Diamagnetism and the Landau bound combined

(a) A particle in the plane has H = Π² + V, where Π = p − A and ħ = 2m = 1. The field curl A is B = 2r² + 4, and V = 2r. Enclose its lowest energy E₀ over all angular momenta.
(b) As in (a), with V = 4r.

Bounds are rounded outwards (lower ones down, upper ones up). Gaps and percentages come from the rounded numbers as printed.

(a) As [Π₁, Π₂] = iB, Π² − B is a square. By the diamagnetic inequality also Π² ≥ div W − W² for any radial field W, with div W = W′ + W/r. Mixing them in shares θ and 1 − θ gives H ≥ U = V + θB + (1 − θ)(div W − W²).

θ = 1 has U = 2r² + 2r + 4, and so E₀ ≥ 4.

θ = 0 with W = 1 has
  U = 2r + (1/r − 1) = 2r − 1 + 1/r
  r(U − 9/5) = 2r² − 14r/5 + 1 = 2(r − 7/10)² + 1/50 ≥ 0
so E₀ ≥ 9/5 = 1.8.

θ = 9/10 with W = 4r + 1 has
  U = 2r + (9/10)(2r² + 4) + (1/10)(−16r² − 8r + 7 + 1/r) = r²/5 + 6r/5 + 43/10 + 1/(10r)
  r(U − 5) = r³/5 + 6r²/5 − 7r/10 + 1/10 = (r − 1/3)²(r/5 + 1/3) + (r − 1/4)² + 1/2160 ≥ 0
so E₀ ≥ 5.

Upper bound. Take A azimuthal, of size r³/2 + 2r. Radial states see the potential r⁶/4 + 2r⁴ + 4r² + 2r. The state ψ = e^(−a²r²/2) has ⟨rⁿ⁺²⟩/⟨rⁿ⟩ = (n + 2)/(2a²) and ⟨r⟩ = √π/(2a), and kinetic energy a². So ⟨H⟩ = a² + 3/(2a⁶) + 4/a⁴ + 4/a² + √π/a, which has a minimum near a = 1.72, and a = 5/3 gives E₀ ≤ 25/9 + 2187/31250 + 324/625 + 36/25 + 3√π/5 < 5.87.

So 5.00 ≤ E₀ ≤ 5.87, a gap of 18% of ⟨Π²⟩ (4.81). Numerically (uncertified) E₀ ≈ 5.847. On the same scale the lower bounds 4.00, 1.80 and 5.00 miss it by 38%, 84% and 18%, and the upper by 0.48%.

(b) θ = 1 has U = 2r² + 4r + 4, and so E₀ ≥ 4.

θ = 0 with W = 1 has
  U = 4r + (1/r − 1) = 4r − 1 + 1/r
  r(U − 3) = 4r² − 4r + 1 = 4(r − 1/2)² ≥ 0
so E₀ ≥ 3.

θ = 3/4 with W = 2r + 1 has
  U = 4r + (3/4)(2r² + 4) + (1/4)(−4r² − 4r + 3 + 1/r) = r²/2 + 3r + 15/4 + 1/(4r)
  r(U − 11/2) = r³/2 + 3r² − 7r/4 + 1/4 = (r − 1/4)²(r/2 + 79/32) + (25/32)(r − 7/20)² ≥ 0
so E₀ ≥ 11/2 = 5.5.

Upper bound. Take A azimuthal, of size r³/2 + 2r. Radial states see the potential r⁶/4 + 2r⁴ + 4r² + 4r. The state ψ = e^(−a²r²/2) has ⟨rⁿ⁺²⟩/⟨rⁿ⟩ = (n + 2)/(2a²) and ⟨r⟩ = √π/(2a), and kinetic energy a². So ⟨H⟩ = a² + 3/(2a⁶) + 4/a⁴ + 4/a² + 2√π/a, which has a minimum near a = 1.78, and a = 7/4 gives E₀ ≤ 49/16 + 6144/117649 + 1024/2401 + 64/49 + 8√π/7 < 6.873.

So 5.500 ≤ E₀ ≤ 6.873, a gap of 28% of ⟨Π²⟩ (4.87). Numerically (uncertified) E₀ ≈ 6.8645. On the same scale the lower bounds 4.000, 3.000 and 5.500 miss it by 59%, 79% and 28%, and the upper by 0.17%.